43 particles with the Riesz repulsion 1/r⁶ in a periodic 2D cell

43 identical classical particles lie in a periodic cell of area 43, which is a 60° rhombus. They and their images interact by v(r) = 1/r⁶. Enclose e₀, the least value of the energy per particle e.

Bounds, including the one on the difference from the infinite crystal, are rounded outwards (lower ones down, upper ones up). Gaps come from the printed bounds.

The edges are 7.046, 7.046, and the wave exp(2πik·x) with indices (n₁ n₂) has k² = q/37.239, where q = n₁² + n₂² − n₁n₂. Take Ewald's split v = s + w with s = ∫ exp(−τr²) τ² dτ/Γ(3) over τ > π, and let a hat denote the Fourier transform. Then e = b + ½ Σ s(r) + ½ Σ m ŵ(k). The first sum is over a particle's partners and images, averaged over particles, and the second over k ≠ 0, with m = |Σ exp(2πik·x)|²/1849. The constant is b = [ŵ(0) − w(0)]/2 = 1.2919282. Both sums are nonnegative, so e₀ ≥ 1.291.

A Bravais lattice fits if its reciprocal basis has integer indices with determinant ±43. The best found are:
basis | q | first three r (partners) | ½ Σ s | ½ Σ m ŵ | e, at most
(1 7) (7 6) | 43, 43 | 1.075 (6), 1.861 (6), 2.149 (6) | 0.580554 | 0.198146 | 2.070629
(4 −3) (5 7) | 37, 39 | 0.997 (2), 1.023 (2), 1.28 (2) | 0.746 | 0.230 | 2.268
(1 6) (8 5) | 31, 49 | 0.912 (2), 1.147 (2), 1.237 (2) | 1.028 | 0.274 | 2.594
(1 5) (9 2) | 21, 67 | 0.751 (2), 1.341 (2), 1.457 (2) | 4.14 | 0.63 | 6.07
None of 304 numerical descents beats the first.

Following Delsarte and Yudin, move a function g(x) = Σ g_k cos(2πk·x)/43 from the first sum to the second. Both stay nonnegative if g lies below s summed over images and g_k ≥ −ŵ(k), and the bound rises by [g₀ − g(0)]/2. Linear programs find g, and Taylor bounds on boxes prove the inequality. Gaps are relative to the 0.779 between b and the upper bound. Unused waves have g_k = 0, so their ½ Σ m ŵ is dropped, which is listed for the best trial on the same scale. The relaxed (dual) optimum can give an unused wave an impossible m ≤ −0.002, and the first with k² < 5.5 is named.
q up to | waves | lower bound | gap | dropped | violated | seconds
12 | 42 | 1.352 | 92% | 25% | m(4 3) = −0.32 | 0.1
25 | 90 | 1.749 | 41% | 25% | m(6 3) = −0.14 | 0.3
39 | 150 | 1.857 | 27% | 25% | m(8 7) = −0.059 | 0.2
81 | 300 | 2.06943 | 0.15% | under 0.1% | m(10 8) = −0.056 | 0.7 (second of two passes)
124 | 450 | 2.070514 | 0.015% | under 0.1% | – | 5.1
183 | 672 | 2.070587 | 0.0054% | under 0.1% | – | 1.0
So 2.070587 ≤ e₀ ≤ 2.070629. The smallest gaps also reflect the solver's tolerance, which tightens from row to row.

Some waves of the best certificate, with m averaged over those related by symmetry (uncertified; 0 means zero within the solvers' tolerance):
indices | number | q | k | ŵ | ŵ + g_k | m, relaxed | m, trial
(1 1) | 6 | 1 | 0.164 | 6.63 | 11.1 | 0 | 0
(2 1) | 6 | 3 | 0.284 | 5.01 | 8.66 | 0 | 0
(2 2) | 6 | 4 | 0.328 | 4.39 | 7.69 | 0 | 0
(5 3) | 12 | 19 | 0.714 | 0.771 | 1.14 | 0 | 0
(5 4) | 12 | 21 | 0.751 | 0.622 | 0.862 | 0 | 0
(5 5) | 6 | 25 | 0.819 | 0.408 | 0.464 | 0 | 0
(6 3) | 6 | 27 | 0.851 | 0.331 | 0.290 | 0 | 0
(6 4) | 12 | 28 | 0.867 | 0.299 | 0.245 | 0 | 0
(6 5) | 12 | 31 | 0.912 | 0.220 | 0.139 | 0 | 0
(6 6) | 6 | 36 | 0.983 | 0.132 | 0.039 | 0 | 0
(7 4) | 12 | 37 | 0.997 | 0.120 | 3.0×10⁻⁶ | 0 | 0
(7 5) | 12 | 39 | 1.023 | 0.0981 | 6.0×10⁻⁷ | 0 | 0
(7 6) | 12 | 43 | 1.075 | 0.0660 | 0 | 0.50 | 0.50
(8 4) | 6 | 48 | 1.135 | 0.0404 | 4.0×10⁻⁷ | 0 | 0
(7 7) | 6 | 49 | 1.147 | 0.0367 | 3.2×10⁻⁵ | 0 | 0
(8 5) | 12 | 49 | 1.147 | 0.0367 | 0.0025 | 0 | 0
(8 6) | 12 | 52 | 1.182 | 0.0274 | 0.012 | 0 | 0
(8 7) | 12 | 57 | 1.237 | 0.0169 | 0.020 | 0 | 0
(9 5) | 12 | 61 | 1.280 | 0.0115 | 0.040 | 0 | 0
(9 6) | 12 | 63 | 1.301 | 0.00953 | 0.044 | 0 | 0

The infinite triangular crystal has e = 2.0706283. The trial matches that, and nothing in this cell is more than 4.2×10⁻⁵ lower.